Lowest level of an undecomino with free and hard walls

· · A B
C D E F
G H I ·
J K · ·

In the union of these 11 unit squares, a particle has the energy ∫|∇ψ|² + ∮αψ², so that ∂ψ/∂n + αψ = 0 on the boundary. Here α = ∞ (hard, ψ = 0) along the top of AB and the right of BF; and α = 0 (free, or Neumann) on every other wall. Bound the lowest eigenvalue λ, in the continuum. Which shared edges matter most to the lower bound?

Bounds are rounded outwards (lower ones down, upper ones up). Gaps and losses come from the printed bounds.

Along a straight run of squares, the energy per unit probability is at least the lowest level of an interval with the same length and end coefficients.

direction | runs | length | α at the ends | level ≥
along x | AB | 2 | 0, ∞ | 0.6168
along x | CDEF | 4 | 0, ∞ | 0.1542
along x | GHI | 3 | 0, 0 | 0
along x | JK | 2 | 0, 0 | 0
along y | AEI | 3 | 0, ∞ | 0.2741
along y | BF | 2 | 0, ∞ | 0.6168
along y | CGJ, DHK | 3 | 0, 0 | 0

No square's two runs are cheaper than G's, so slicing gives only λ ≥ 0.

From above, try a piecewise bilinear ψ with these corner values:

 ·  ·  0  0  0
14 13  7  3  0
15 14 11  7  0
16 15 13 11  ·
16 16 15  ·  ·

Summed over A to K, ∫|∇ψ|² = (190 + 36 + 12 + 168 + 192 + 190 + 12 + 52 + 112 + 4 + 28)/6 = 166 and ∫ψ² = (316 + 36 + 7062 + 4638 + 1860 + 316 + 8106 + 6346 + 4024 + 8932 + 7846)/36 = 2749/2. So λ ≤ 332/2749 ≤ 0.1208.

Hersch's method gives each shared edge its own number p, and adds p∫ψ² over that edge to the energy on one side and −p∫ψ² on the other, which changes nothing in total. Each square then separates into intervals with these Robin coefficients at their ends (α at walls), and λ is at least the lowest square's level. The table gives each interval's two coefficients and its ground state, with rounded constants and coordinates measured within the square, and adds up the exact levels, each rounded down.

square | x ends: ground state | y ends: ground state | level ≥
A | (0, 1.002): cos(0.861x) | (−1.204, ∞): sinh(0.798(1−y)) | 0.7412 − 0.6376 = 0.1036
B | (−1.002, ∞): sinh(0.0775(1−x)) | (−0.963, ∞): sin(0.332(1−y)) | −0.0061 + 0.1101 = 0.1040
C | (0, 0.173): cos(0.404x) | (−0.06, 0): cosh(0.247(1−y)) | 0.1634 − 0.0613 = 0.1021
D | (−0.173, 0.556): cos(0.504x + 0.33) | (−0.145, 0): cosh(0.390(1−y)) | 0.2538 − 0.1523 = 0.1015
E | (−0.556, 1.198): sinh(0.141(1−x) + 0.12) | (−0.477, 1.204): sin(0.350(1−y) + 0.28) | −0.0199 + 0.1227 = 0.1028
F | (−1.198, ∞): sinh(0.786(1−x)) | (0, 0.963): cos(0.849y) | −0.6181 + 0.7199 = 0.1018
G | (0, 0.106): cos(0.320x) | (−0.057, 0.06): sinh(0.0205(1−y) + 0.36) | 0.1023 − 0.0005 = 0.1018
H | (−0.106, 0.28): cos(0.369x + 0.28) | (−0.157, 0.145): cosh(0.187(1−y) + 1.0) | 0.1363 − 0.0350 = 0.1013
I | (−0.28, 0): cosh(0.555(1−x)) | (0, 0.477): cos(0.640y) | −0.3082 + 0.4099 = 0.1017
J | (0, 0.047): cos(0.215x) | (0, 0.057): cos(0.237y) | 0.0462 + 0.0559 = 0.1021
K | (−0.047, 0): cosh(0.219(1−x)) | (0, 0.157): cos(0.386y) | −0.0478 + 0.1491 = 0.1013

Hence λ ≥ 0.1013, set by H and K. Subdividing tightens this. Each row below uses the optimal p on its grid for the lower bound, and Rayleigh–Ritz with piecewise biquadratic functions for the upper one. Graded parts grow as 1:3:5:… from both ends.

parts per side | numbers p | functions | lower | upper | gap/upper | time
1 | 14 | 52 | 0.1018 | 0.1119 | 9.0% | 8 ms
2 equal | 72 | 192 | 0.1069 | 0.1109 | 3.6% | 20 ms
4 graded | 320 | 736 | 0.1091 | 0.1103 | 1.1% | 40 ms
8 graded | 1344 | 2880 | 0.10989 | 0.11020 | 0.28% | 0.1 s
16 graded | 5504 | 11392 | 0.110103 | 0.110181 | 0.071% | 0.7 s

The undivided squares give 0.1018 with optimal p. Here one edge at a time is held at p = 0, a plain Neumann cut, and the others are re-optimized.

edge | size of its best p | λ ≥ | loss
D–E | 0.56 | 0.0676 | 0.0342
A–E | 1.20 | 0.0727 | 0.0291
E–F | 1.20 | 0.0737 | 0.0281
E–I | 0.48 | 0.0748 | 0.0270
H–I | 0.28 | 0.0841 | 0.0177
C–D | 0.17 | 0.0922 | 0.0096
H–K | 0.16 | 0.0922 | 0.0096
D–H | 0.15 | 0.0984 | 0.0034
G–H | 0.11 | 0.0993 | 0.0025
A–B | 1.00 | 0.0995 | 0.0023
B–F | 0.96 | 0.0997 | 0.0021
C–G or G–J | 0.06 | 0.1003 | 0.0015
J–K | 0.05 | 0.1008 | 0.0010

The largest p, 1.20 at A–E (tied with one other), isn't the most needed: its two squares hold 4.2% of the best trial state, and those of D–E hold 13%.